Handy–Bessis bounds for the well x⁶ − 0.25x³ + 4x²

A particle on the whole line has H = p² + V, with V = x⁶ − 0.25x³ + 4x² and ħ = 2m = 1. Bound the lowest level, E₀.

Bounds, including derived ones, are rounded outwards (lower ones down, upper ones up). Widths come from the printed numbers.

The lowest state has no node, so μₜ = ∫xᵗψ dx are the moments of a positive measure. For a test function h, (H − E)h = R with
  R = −h″ + (x⁶ − 0.25x³ + 4x² − E)h.
At E = E₀, ∫Rψ dx = 0. Taking h = xᵗ gives
  μₜ₊₆ − 0.25μₜ₊₃ + 4μₜ₊₂ − Eμₜ − t(t − 1)μₜ₋₂ = 0
With μ₀ = 1, in terms of E, μ₁, μ₂, μ₃, μ₄ and μ₅,
  μ₆ = E − 4μ₂ + 0.25μ₃
  μ₇ = Eμ₁ − 4μ₃ + 0.25μ₄
  μ₈ = 2 + Eμ₂ − 4μ₄ + 0.25μ₅
  μ₉ = (4E + 96μ₁ − 16μ₂ + μ₃ + 16Eμ₃ − 64μ₅)/16

Their Hankel matrix must be positive. For instance,
  μ₄μ₆ − μ₅² = Eμ₄ − 4μ₂μ₄ + 0.25μ₃μ₄ − μ₅² ≥ 0
  μ₆μ₈ − μ₇² = (32E − 128μ₂ + 16E²μ₂ + 8μ₃ − 64Eμ₄ + 4Eμ₅ − 16E²μ₁² + 128Eμ₁μ₃ − 8Eμ₁μ₄ − 64Eμ₂² + 4Eμ₂μ₃ + 256μ₂μ₄ − 16μ₂μ₅ − 256μ₃² + 16μ₃μ₄ + μ₃μ₅ − μ₄²)/16 ≥ 0
Where that fails, some h has R > 0, which the integral above forbids at E₀. At E = 1.3,
  h = x⁴ − 4x² + 6
  h″ = 12x² − 8
  R = x¹⁰ − 4x⁸ − 0.25x⁷ + 10x⁶ + x⁵ − 17.3x⁴ − 1.5x³ + 17.2x² + 0.2
R is positive, with minimum 0.20 at x = 0. As h > 0 too, the local energy E + R/h exceeds E, and E₀ > 1.3 (Barta).
At E = 2.5,
  h = x⁶ − 7x⁴ + 18x² − 16
  h″ = 30x⁴ − 84x² + 36
  R = x¹² − 7x¹⁰ − 0.25x⁹ + 22x⁸ + 1.75x⁷ − 46.5x⁶ − 4.5x⁵ + 59.5x⁴ + 4x³ − 25x² + 4
R is positive, with minimum 0.28 at x ≈ −0.572. Here h changes sign at x ≈ ±1.41. Kept only where h < 0, so that hR < 0, the test function is a trial state of energy below E, so E₀ < 2.5.
The table has the best bounds found as more moments are used, each with an exactly checked h. Diagonalization guides the search for E. The interval's width is relative to the first excitation energy, E₁ − E₀ ≈ 4.72.

moments up to | matrix size | E₀ | width | seconds
x⁶ | 4 | ≥ −0.1 | — | 0.02
x⁸ | 5 | ≥ −0.1 | — | 0.02
x¹⁰ | 6 | ≥ 1.5 | — | 0.03
x¹² | 7 | [1.5, 2.38] | 0.19 | 0.03
x¹⁴ | 8 | [2.09, 2.38] | 0.061 | 0.04
x¹⁶ | 9 | [2.09, 2.178] | 0.019 | 0.05
x²⁰ | 11 | [2.143, 2.1570] | 0.0030 | 0.07
x²⁴ | 13 | [2.1530, 2.15386] | 1.8×10⁻⁴ | 0.1
x²⁸ | 15 | [2.153712, 2.153762] | 1.1×10⁻⁵ | 0.2
x³² | 17 | [2.153731, 2.1537438] | 2.7×10⁻⁶ | 0.2
x⁴⁰ | 21 | [2.15374111, 2.15374117] | 1.3×10⁻⁸ | 0.3

Any positive factor may multiply both the measure and the test function, which changes the recursion. With moments up to x¹⁴, and factors scaled to the diagonalized state's size:

factor | E₀ | width
exp(−0.5x²) | [2.138, 2.176] | 0.0081
exp(−x²) | [2.1514, 2.178] | 0.0056
exp(−3x²) | [2.08, 2.30] | 0.047
exp(−0.4x⁴) | ≤ 2.46 | —
exp(−x⁴) | ≤ 2.23 | —
exp(−3x⁴) | ≤ 2.61 | —

With the factor exp(−x²),
  R = −h″ + 4xh′ + (x⁶ − 0.25x³ + 2 − E)h
  μₜ₊₆ − 0.25μₜ₊₃ + [2(2t + 1) − E]μₜ − t(t − 1)μₜ₋₂ = 0
At E = 2.1,
  h = x⁶ − 7x⁴ + x³ − 5.3x² + 3.2x + 102
  h′ = 6x⁵ − 28x³ + 3x² − 10.6x + 3.2
  h″ = 30x⁴ − 84x² + 6x − 10.6
  R = x¹² − 7x¹⁰ + 0.75x⁹ − 5.3x⁸ + 4.95x⁷ + 125.65x⁶ + 1.325x⁵ − 142.1x⁴ − 13.6x³ + 42.13x² + 6.48x + 0.4
R is positive, with minimum 0.15 at x ≈ −0.0771. Also h > 0, so E₀ > 2.1.
At E = 2.2,
  h = x⁴ − 0.1x³ + x² − 0.2x − 12.2
  h′ = 4x³ − 0.3x² + 2x − 0.2
  h″ = 12x² − 0.6x + 2
  R = x¹⁰ − 0.1x⁹ + x⁸ − 0.45x⁷ − 12.175x⁶ − 0.25x⁵ + 15.85x⁴ + 1.87x³ − 4.2x² − 0.16x + 0.44
R is positive, with minimum 0.046 at x ≈ −0.468. Here h changes sign at x ≈ −1.71 and 1.78, so E₀ < 2.2.

moments up to | E₀ with this factor | width | seconds
x⁶ | ≥ 1.98 | — | 0.01
x⁸ | [1.99, 2.55] | 0.12 | 0.02
x¹⁰ | [2.01, 2.188] | 0.038 | 0.03
x¹² | [2.107, 2.178] | 0.015 | 0.03
x¹⁴ | [2.1514, 2.178] | 0.0056 | 0.03
x¹⁶ | [2.1517, 2.1567] | 0.0011 | 0.04
x²⁰ | [2.15353, 2.15400] | 1.0×10⁻⁴ | 0.05
x²⁴ | [2.153694, 2.153753] | 1.3×10⁻⁵ | 0.08
x²⁸ | [2.1537403, 2.153748] | 1.6×10⁻⁶ | 0.1
x³² | [2.1537405, 2.15374125] | 1.6×10⁻⁷ | 0.2

Together, these bounds put E₀ in [2.15374111, 2.15374117]. E₀ is concave in the coefficient of x⁶ in V, with slope ⟨x⁶⟩. The same method gives E₀ ≥ 2.129361 at 0.8 and E₀ ≥ 2.1763224 at 1.2. The chords to E₀ ≤ 2.15374117 at 1 put ⟨x⁶⟩ in [0.1129, 0.1220], and diagonalization gives 0.1171.

Perturbation theory about the oscillator 4x², whose lowest state is exp(−x²), multiplies that state by 1 + h₁ + h₂ + …, with
  h₁ = (12x − 45x² + 8x³ − 30x⁴ − 16x⁶)/384
  h₂ = (−231840x + 1114785x² − 167160x³ + 766815x⁴ − 102816x⁵ + 412580x⁶ − 41760x⁷ + 177660x⁸ − 8960x⁹ + 49728x¹⁰ + 8960x¹²)/10321920
Its partial sums, of the terms as rounded, compare with the best bounds on E₀ as follows.

order | energy term | sum | (sum − nearer bound)/(E₁ − E₀)
0 and 1 | 143/64 ≈ 2.2344 | 2.2344 | 0.017
2 | −3539/16384 ≈ −0.2160 | 2.0184 | −0.029
3 | ≈ 0.5973 | 2.6157 | 0.098
4 | ≈ −3.1397 | −0.5240 | −0.57
5 | ≈ 26.5684 | 26.0444 | 5.1
6 | ≈ −330.8344 | −304.7900 | −65

Let E* be the lowest level for V = x⁶ − 0.125x³ + 4x². With test functions exp(−x²) h,
  R = −h″ + 4xh′ + (x⁶ − 0.125x³ + 2 − E)h
  μₜ₊₆ − 0.125μₜ₊₃ + [2(2t + 1) − E]μₜ − t(t − 1)μₜ₋₂ = 0
  μ₆ = −2 + E + 0.125μ₃
  μ₇ = −6μ₁ + Eμ₁ + 0.125μ₄
  μ₈ = 2 − 10μ₂ + Eμ₂ + 0.125μ₅
At E = 1.9,
  h = 1
  h′ = 0
  h″ = 0
  R = x⁶ − 0.125x³ + 0.1
R is positive, with minimum 0.096 at x ≈ 0.397. Also h > 0, so E* > 1.9.
At E = 2.2,
  h = x⁴ + x² − 0.1x − 12
  h′ = 4x³ + 2x − 0.1
  h″ = 12x² + 2
  R = x¹⁰ + x⁸ − 0.225x⁷ − 12x⁶ − 0.125x⁵ + 15.8125x⁴ + 1.5x³ − 4.2x² − 0.38x + 0.4
R is positive, with minimum 0.024 at x ≈ 0.382. Here h changes sign at x ≈ −1.72 and 1.74, so E* < 2.2.
Moments up to x³² put E* in [2.1545677, 2.15456852], and E* − E₀ in [0.00082653, 0.00082741].